Ground state of a quantum graph with one independent loop and six Dirichlet ends

The wires are AC, CF, EG, EI, JK, JL, KM, KN, AO, FO, HO of length 1; AB, BD, BE, FH, HI, IJ, CO, LO, LO of length 2. On each, the Hamiltonian is −d²/dx². At an end marked O, ψ = 0. At the vertices A to N, ψ is continuous and its outgoing slopes add up to zero. Bound the lowest level λ₁.

Bounds are rounded outwards (lower ones down, upper ones up), and the tabulated energies are rounded up. Gaps come from the printed bounds.

The total length is 29, and cutting BD, EG, JK, KM or KN would isolate a part from O, so rearrangement onto an interval with one free end gives λ₁ ≥ π²/3364 ≥ 0.00293.

The torsion function w solves −w″ = 1. Its vertex values, named after the vertices, obey Σ(own − neighbour's)/ℓ = Σℓ/2, summed over a vertex's wires, of lengths ℓ:

5A − B − 2C = 4
−A + 3B − D − E = 6
−2A + 5C − 2F = 4
−B + D = 2
−B + 5E − 2G − 2I = 4
−2C + 5F − H = 4
−2E + 2G = 1
−F + 4H − I = 5
−2E − H + 4I − J = 5
−I + 5J − 2K − 2L = 4
−2J + 6K − 2M − 2N = 3
−2J + 4L = 5
−2K + 2M = 1
−2K + 2N = 1

So (A, B, C, D, E, F, G, H, I, J, K, L, M, N) = (758, 2002, 618, 2278, 2142, 511, 2211, 767, 1867, 1727, 2072, 1036, 2141, 2141)/138.

wire | ℓ | w, with x from the first end | maximum | ∫w | ∫w²
AB | 2 | 379/69 + 380x/69 − x²/2 | 14.51 at B | 62/3 | 227.1
AC | 1 | 379/69 − 71x/138 − x²/2 | 5.493 at A | 5.07 | 25.8
BD | 2 | 1001/69 + 2x − x²/2 | 16.5072 at D | 31.68 | 502.6
BE | 2 | 1001/69 + 104x/69 − x²/2 | 15.64 at x = 104/69 | 706/23 | 471.3
CF | 1 | 103/23 − 19x/69 − x²/2 | 103/23 at C | 96/23 | 17.5
EG | 1 | 357/23 + x − x²/2 | 737/46 at G | 15.86 | 251.4
EI | 1 | 357/23 − 103x/69 − x²/2 | 357/23 at E | 336/23 | 213.7
FH | 2 | 511/138 + 133x/69 − x²/2 | 5.561 at x = 133/69 | 9.93 | 49.9
HI | 2 | 767/138 + 344x/69 − x²/2 | 13.53 at I | 19.75 | 205.7
IJ | 2 | 1867/138 + 34x/69 − x²/2 | 13.65 at x = 34/69 | 26.71 | 356.9
JK | 1 | 1727/138 + 3x − x²/2 | 15.01 at K | 637/46 | 192.3
JL | 1 | 1727/138 − 311x/69 − x²/2 | 12.51 at J | 10.09 | 104.0
KM | 1 | 1036/69 + x − x²/2 | 15.51 at M | 353/23 | 235.6
KN | 1 | 1036/69 + x − x²/2 | 15.51 at N | 353/23 | 235.6
AO | 1 | 379/69 − 689x/138 − x²/2 | 5.493 at A | 2.83 | 10.5
CO | 2 | 103/23 − 57x/46 − x²/2 | 103/23 at C | 5.14 | 16.6
FO | 1 | 511/138 − 221x/69 − x²/2 | 3.703 at F | 89/46 | 4.9
HO | 1 | 767/138 − 349x/69 − x²/2 | 5.558 at H | 2.86 | 10.8
LO | 2 | 518/69 − 190x/69 − x²/2 | 7.507 at L | 188/23 | 42.8
LO | 2 | 518/69 − 190x/69 − x²/2 | 7.507 at L | 188/23 | 42.8

For a positive function, the least value of −w″/w is a lower bound (Barta), so λ₁ ≥ 1/max w ≥ 0.06057. As a trial state, w gives λ₁ ≤ ∫w/∫w² ≈ 262.9/3218, at most 0.08170.

Grounding one more vertex (ψ = 0 there) gives a lowest level of at most λ₂. The new torsion function peaks at 14.76 for A, 12.92 for B, 15.11 for C, 14.16 for D, 10.70 for E, 15.65 for F, 12.39 for G, 14.88 for H, 10.032 for I, 13.62 for J, 14.54 for K, 15.13 for L, 15.09 for M and 15.09 for N. With I grounded it has A = 5051/1358, B = 10907/1358, C = 2229/679, D = 13623/1358, E = 5899/1358, F = 1689/679, G = 3289/679, H = 1271/679, J = 23/4, K = 33/4, L = 33/8, M = 35/4, N = 35/4 and peaks at D, so Barta gives λ₂ ≥ 0.0996.

With more digits, the energy of w is 262.8986/3217.913 ≈ 0.0816985, and its variance is 29/3217.913 − 0.0816985² ≈ 0.0023374. Temple's bound is 0.0816985 − 0.0023374/(0.0996 − 0.0816985), which leaves nothing. Each further step solves −v″ = w and replaces w by v. The table gives its energy and variance, and Temple's bound both with λ₂ ≥ 0.0996 and with λ₂ ≥ 0.15, which an exact count of levels proves.

step | upper | variance | lower, with 0.0996 | with 0.15 | smaller gap/upper | time so far
1 | 0.08170 | 0.0023374 | no bound | 0.04747 | 42% | <1 ms
2 | 0.07841 | 3.15×10⁻⁵ | 0.07692 | 0.07796 | 0.57% | 3 ms
3 | 0.078338 | 8.2×10⁻⁷ | 0.078299 | 0.078326 | 0.015% | 6 ms
4 | 0.078334593 | 5.72×10⁻⁸ | 0.07833190 | 0.07833379 | 0.0010% | 9 ms